Partition function of an Ising antiferromagnet on the complete graph of 8 sites

Spins σ = ±1 on sites a to h have H = −ΣJσσ′ over 28 bonds.
J = −1: ad, ae, ag, ah, bd, be, bf, bg, cd, cg, ch, de, df, dg, eg, fh, gh
J = −2: ab, ac, af, bc, bh, ce, cf, dh, ef, eh, fg
Bound ln Z at kT = 3.

Bounds are rounded outwards (lower ones down, upper ones up), and the gaps between them come from the printed numbers.

As a trial state, keep only the tree af, bc, bg, ce, dh, eh, fg. Correlations multiply along it, with t₁ = tanh(1/3) = 0.3215 and t₂ = tanh(2/3) = 0.5828, so the other bonds' J⟨σσ⟩ are: ab via fg, 2t₁t₂²; ac via fgb, −2t₁t₂³; ad via fgbceh, t₁t₂⁶; ae via fgbc, t₁t₂⁴; ag via f, −t₂²; ah via fgbce, −t₁t₂⁵; bd via ceh, −t₂⁴; be via c, −t₂²; bf via g, −t₁t₂; bh via ce, 2t₂³; cd via eh, t₂³; cf via bg, 2t₁t₂²; cg via b, −t₁t₂; ch via e, −t₂²; de via h, −t₂²; df via hecbg, −t₁t₂⁵; dg via hecb, t₁t₂⁴; ef via cbg, −2t₁t₂³; eg via cb, t₁t₂²; fh via gbce, t₁t₂⁴; gh via bce, −t₁t₂³. Gibbs–Bogoliubov adds (−2t₁t₂ − 4t₂² + 5t₁t₂² + 3t₂³ − 5t₁t₂³ − t₂⁴ + 3t₁t₂⁴ − 2t₁t₂⁵ + t₁t₂⁶)/T to 8 ln 2 + 6 ln cosh(2/3) + ln cosh(1/3), so ln Z ≥ 6.529. Retuning the tree's correlations gives 6.564, with fg moving most, to −0.47.

If a random tree contains each bond with probability ρ, then H is the mean of tree models with couplings J/ρ, and convexity bounds ln Z from above. With the four trees
ad, ag, ah, be, cf, cg, ef
ae, af, bh, ch, dg, dh, eg
ab, bg, cd, ce, df, eh, fg
ac, bc, bd, bf, de, fh, gh
equally likely, ln Z ≤ 8 ln 2 + (11/4) ln cosh(8/3) + (17/4) ln cosh(4/3) ≤ 13.992. Weighting all spanning trees by Π|J| makes ρ = |J| times the effective resistance: it runs from about 0.18 on bf to about 0.37 on dh. The unrounded values give 13.873.

Any n sites can hold Σρ ≤ n − 1, and within that limit the best ρ evens out |J|/ρ. The densest part is the whole graph, with Σ|J| = 39 for seven tree bonds. So ln Z ≤ 8 ln 2 + 7 ln cosh(13/7) ≤ 13.862, whatever the signs.

Splitting Z by the relative signs of some spins merges them into one, which feels the sum of their fields. Each line bounds one branch's ln Z with its own best ρ, after any constant ΣJσσ′/T among the merged spins.
c = f: field −4a − 3b − 2d − 4e − 3g − 2h; −2/3 + 7 ln 2 + 6 ln cosh(37/18) ≤ 12.4574
c = −f: field −b + g; 2/3 + 7 ln 2 + 5 ln cosh(19/15) + ln cosh(2/3) ≤ 8.9758
c = f = a: field −5b − 3d − 5e − 4g − 3h; −2 + 6 ln 2 + 5 ln cosh(11/5) ≤ 9.7542
c = f = −a: field −b − d − 3e − 2g − h; 2/3 + 6 ln 2 + 5 ln cosh(7/5) ≤ 8.6550
c = −f = a: field −3b − d − e − h; 2/3 + 6 ln 2 + 5 ln cosh(19/15) ≤ 8.0752
c = −f = −a: field b + d + e + 2g + h; 2/3 + 6 ln 2 + 5 ln cosh(19/15) ≤ 8.0752
c = f = a = e: field −6b − 4d − 5g − 5h; −11/3 + 5 ln 2 + 4 ln cosh(7/3) ≤ 6.398
c = f = a = −e: field −4b − 2d − 3g − h; −1/3 + 5 ln 2 + 4 ln cosh(3/2) ≤ 6.555
c = f = −a = e: field −2b − 2d − 3g − 3h; −1/3 + 5 ln 2 + 4 ln cosh(3/2) ≤ 6.555
c = f = −a = −e: field −g + h; 5/3 + 5 ln 2 + 3 ln cosh(8/9) + ln cosh(2/3) ≤ 6.396
c = −f = a = e: field −4b − 2d − g − 3h; 1/3 + 5 ln 2 + 3 ln cosh(14/9) + ln cosh(4/3) ≤ 7.225
c = −f = a = −e: field −2b + g + h; 1 + 5 ln 2 + 4 ln cosh(1) ≤ 6.201
c = −f = −a = e: field g − h; 1 + 5 ln 2 + 3 ln cosh(8/9) + ln cosh(2/3) ≤ 5.729
c = −f = −a = −e: field 2b + 2d + 3g + 3h; 1/3 + 5 ln 2 + 4 ln cosh(3/2) ≤ 7.221
The table sums Z over these branches and those of further splits, giving each its own retuned tree for the lower bound. The spins are picked greedily for the upper bound, in an untimed search. Gaps are relative to ln Z − 8 ln 2, which by enumeration is 1.425.
spins merged | ln Z ≥ | ln Z ≤ | gap | time
cf | 6.764 | 12.488 | 402% | 0.1 s
cfa | 6.828 | 10.289 | 243% | 0.2 s
cfae | 6.856 | 8.724 | 131% | 0.2 s
cfaeh | 6.909 | 7.715 | 57% | 0.3 s

Of 56 rings of 3 bonds, all are frustrated; of 210 rings of 4 bonds, none is frustrated. Enumeration gives the levels −11 (×2), −9 (×12), −7 (×36), −5 (×30), … and ln Z = 6.970. Bethe's choice ρ = 1 gives 8.755, which the bounds already show to be too high. At other temperatures, without branching, ln Z is bounded as follows.
T | tree ≥ | exact | reweighted ≤
12 | 5.63 | 5.70 | 6.28
6 | 5.85 | 6.03 | 8.21
3/2 | 9.04 | 9.48 | 26.70
3/4 | 15.61 | 15.77 | 52.70